Bounds on ground-state correlations in the Emery model on the CuO₃ chain

Spin-½ holes move on an infinite one-dimensional lattice with sites A, B, C and D in each cell. A is copper, and the rest oxygen. Each cell's bonds, with the far end's cell offset in brackets, are of two types:
  α (Cu–O): A–B, B–A(1)
  β (Cu–O): A–C, A–D
Coordination numbers are 4 for A, 2 for B, and 1 for C and D.

  H = Σ_bonds [−t T_ij + V n_i n_j] + Σ_sites [U d_i + ε n_i],

with T_ij = Σ_σ (c†_iσ c_jσ + h.c.), n_i = n_i↑ + n_i↓ and d_i = n_i↑ n_i↓. Here t = 1 and V = 1; U = 10, ε = 0 on A; U = 0, ε = 2 on B, C and D. There are n = 1/4 holes per site, or 1 per cell, and e is the ground-state energy per site. What can be proved about ⟨d(A0)⟩ and ⟨n(B0)⟩ and about other local means, in any ground state averaged over the translations and point symmetries of H? Sites are named by position, so B1 is site B of cell 1.

Bounds and proved ranges are rounded outwards (lower ends down, upper ends up), and a tiny safety margin can shift even round values. Percentages and ratios come from the printed numbers.

Averaging also over spin rotations changes none of the means bounded here. The state's expectation values (moments) have the given density, and obey four more kinds of constraint. Minimizing and maximizing a mean over all symmetric moments that do so is a semidefinite program, whose dual certifies the range.

Positivity: ⟨O†O⟩ ≥ 0 for every O on one bond, and for all linear combinations of the following. Operators are taken from windows: those of radius 0 to 2, counted in bonds, around the sites A0 B0 hold 2, 6 and 10 sites. The largest supplies c_i; b_i. That of radius 1 supplies S_i; {n_i, n_i²}; c_i c_i; c†_i c_j; c_i c_j; ñ_i c_j; S_i c_j; c†_i c_j c_j; S_i S_j; S_i c_l. Here a pair i, j is a bond; l is two bonds from i; ñ_i = n_i − 1; b_iσ = (2n_i,−σ − 1)c_iσ; S is the spin. Adjoints and all spin components are included. Positivity is also imposed for all O on the sites A0 C0 D0, A0 B0 C0, A0 B0 A1 and B0 A1 B1. These involve 719 moments and give e ≥ −0.30288.

Energy: a ground state lies below every trial state. Uncorrelated sites, filled at random so as to minimize just the on-site terms, have energy 0. A Hartree–Fock state in a doubled cell (local spins up to 0.37, hardly any net spin) gives e ≤ −0.29043. Matrix-product states of bond dimension 16 and 40 give e ≤ −0.29568 and −0.29576. So the moments' energy is held below −0.29576.

Stationarity: ⟨[H, O]⟩ = 0 for every number-conserving O. A search among O of low degree gave 25 independent equations with no new moments, raising the bound to −0.30281. Examples follow. We write X_ij = Σ_σ (c†_iσ c_jσ + h.c.) n_i,−σ.
O = Σ_σ c†_iσ c_jσ − h.c., with i = B1, j = A1, gives after merging equivalent terms
  −2⟨n(A1)⟩ + 2⟨n(B1)⟩ + 2⟨T(A1,B1)⟩ − 9⟨X(A1,B1)⟩ − ⟨X(B1,A1)⟩ + 2⟨T(B1,C1)⟩ − ⟨T(A1,A2)⟩ + ⟨T(B0,B1)⟩ − 2⟨n(C1) T(A1,B1)⟩ + ⟨n(A1) T(B1,A2)⟩ − ⟨n(B0) T(A1,B1)⟩ = 0.
From the best trial state's unrounded means these terms are about −1.45, 0.24, 0.89, −0.13, −0.04, 0.29, −0.19, 0.14, −0.01, 0.29 and −0.03, which cancel to two decimals. Without stationarity, the moments found at the lowest and highest ⟨d(A0)⟩ make it 0.22 and −0.27.
O = Σ_σ c†_iσ c_jσ − h.c., with i = C0, j = A0, gives after merging equivalent terms
  −2⟨n(A0)⟩ + 2⟨n(C0)⟩ + 2⟨T(A0,C0)⟩ − 9⟨X(A0,C0)⟩ − ⟨X(C0,A0)⟩ + 2⟨T(B0,C0)⟩ + ⟨T(C0,D0)⟩ − 2⟨n(B0) T(A0,C0)⟩ − ⟨n(C0) T(A0,D0)⟩ = 0.
From the best trial state's unrounded means these terms are about −1.4495, 0.1536, 0.9405, −0.0318, −0.0007, 0.2936, 0.1536, −0.0586 and −0.0007, which cancel to four decimals. Without stationarity, the moments found at the lowest and highest ⟨d(A0)⟩ make it 0.06 and −0.07.

Stability: the state is a ground state of H − μN for some chemical potential μ, so ⟨O†[H − μN, O]⟩ ≥ 0. This is imposed for linear combinations of one-site operators from the window of radius 1. Since μ is unknown, they have to conserve N. For Hermitian O it is the sum rule ⟨[O, [H, O]]⟩ ≥ 0:
  O = d(A0) gives 2⟨X(A0,B0)⟩ + 2⟨X(A0,C0)⟩ ≥ 0;
  O = n(A0) gives 2⟨T(A0,B0)⟩ + 2⟨T(A0,C0)⟩ ≥ 0.

The table has the proved ranges as constraints are added, and then as some are weakened again.
constraints | ⟨d(A0)⟩ | ⟨n(B0)⟩ | seconds
single bonds and energy | 0.0000 to 0.0421 | 0.0203 to 0.5148 | <0.1
positivity and energy | 0.0000 to 0.0096 | 0.0799 to 0.2085 | 3
+ stationarity | 0.0007 to 0.0053 | 0.1132 to 0.1612 | 3
+ stability | 0.0007 to 0.0053 | 0.1132 to 0.1612 | 3
all four, with the mean-field ceiling −0.29043 | 0.0002 to 0.0070 | 0.1013 to 0.1715 | 3
no energy ceiling | 0.0000 to 0.2779 | 0.0000 to 0.9136 | 3
no energy ceiling and no stability | 0.0000 to 0.4247 | 0.0000 to 0.9173 | 4
For ⟨d(A0)⟩, stationarity narrows the range by 52%. With no ceiling it is 60 times as wide, and there stability cuts 35% of the range. For ⟨n(B0)⟩, stationarity narrows the range by 63%. With no ceiling it is 19 times as wide.

With all constraints, and P_ij = c†_i↑ c†_i↓ c_j↓ c_j↑ + h.c., the proved ranges are these, beside uncertified values.
mean | bonds apart | proved range | best trial state | mean field
⟨n(B0)⟩ | 0 | 0.1132 to 0.1612 | 0.1217 | 0.1084
⟨n(C0)⟩ | 0 | 0.0719 to 0.0810 | 0.0768 | 0.0780
⟨n(A0)⟩ | 0 | 0.689 to 0.734 | 0.725 | 0.736
⟨d(A0)⟩ | 0 | 0.0007 to 0.0053 | 0.0015 | 0.0012
⟨d(B0)⟩ | 0 | 0.002 to 0.015 | 0.006 | 0.003
⟨d(C0)⟩ | 0 | 0.0000 to 0.0037 | 0.0001 | 0.00001
⟨T(A0,B0)⟩ | 1 | 0.426 to 0.530 | 0.445 | 0.413
⟨T(A0,C0)⟩ | 1 | 0.441 to 0.476 | 0.470 | 0.479
⟨S(A0)·S(B0)⟩ | 1 | −0.038 to −0.004 | −0.021 | −0.011
⟨S(A0)·S(C0)⟩ | 1 | −0.0053 to 0.0004 | −0.0008 | −0.0002
⟨S(B0)·S(C0)⟩ | 2 | −0.0070 to 0.0006 | −0.0026 | −0.0012
⟨n(A0) n(C0)⟩ | 1 | 0.0001 to 0.0076 | 0.0011 | 0.0002
⟨n(A0) n(B0)⟩ | 1 | 0.036 to 0.055 | 0.040 | 0.040
⟨n(C0) n(D0)⟩ | 2 | 0.000 to 0.015 | 0.0001 | 0.00002
⟨n(B0) n(C0)⟩ | 2 | 0.002 to 0.017 | 0.005 | 0.004
⟨P(A0,C0)⟩ | 1 | −0.0020 to 0.0036 | 0.0006 | 0.0002

The sign of the spin correlation is antiferromagnetic for ⟨S(A0)·S(B0)⟩, and left open for ⟨S(A0)·S(C0)⟩ and ⟨S(B0)·S(C0)⟩. The ranges prove, for instance, ⟨n(B0)⟩ > ⟨n(C0)⟩, ⟨n(A0)⟩ > ⟨n(B0)⟩, ⟨n(A0)⟩ > ⟨n(C0)⟩ and ⟨n(A0) n(B0)⟩ > ⟨n(A0) n(C0)⟩. They exclude the mean-field value of ⟨n(B0)⟩, ⟨n(A0)⟩, ⟨T(A0,B0)⟩ and ⟨T(A0,C0)⟩. The energy itself is known to 2.4% of the 0.29576 gained over the uncorrelated sites: −0.30281 ≤ e ≤ −0.29576.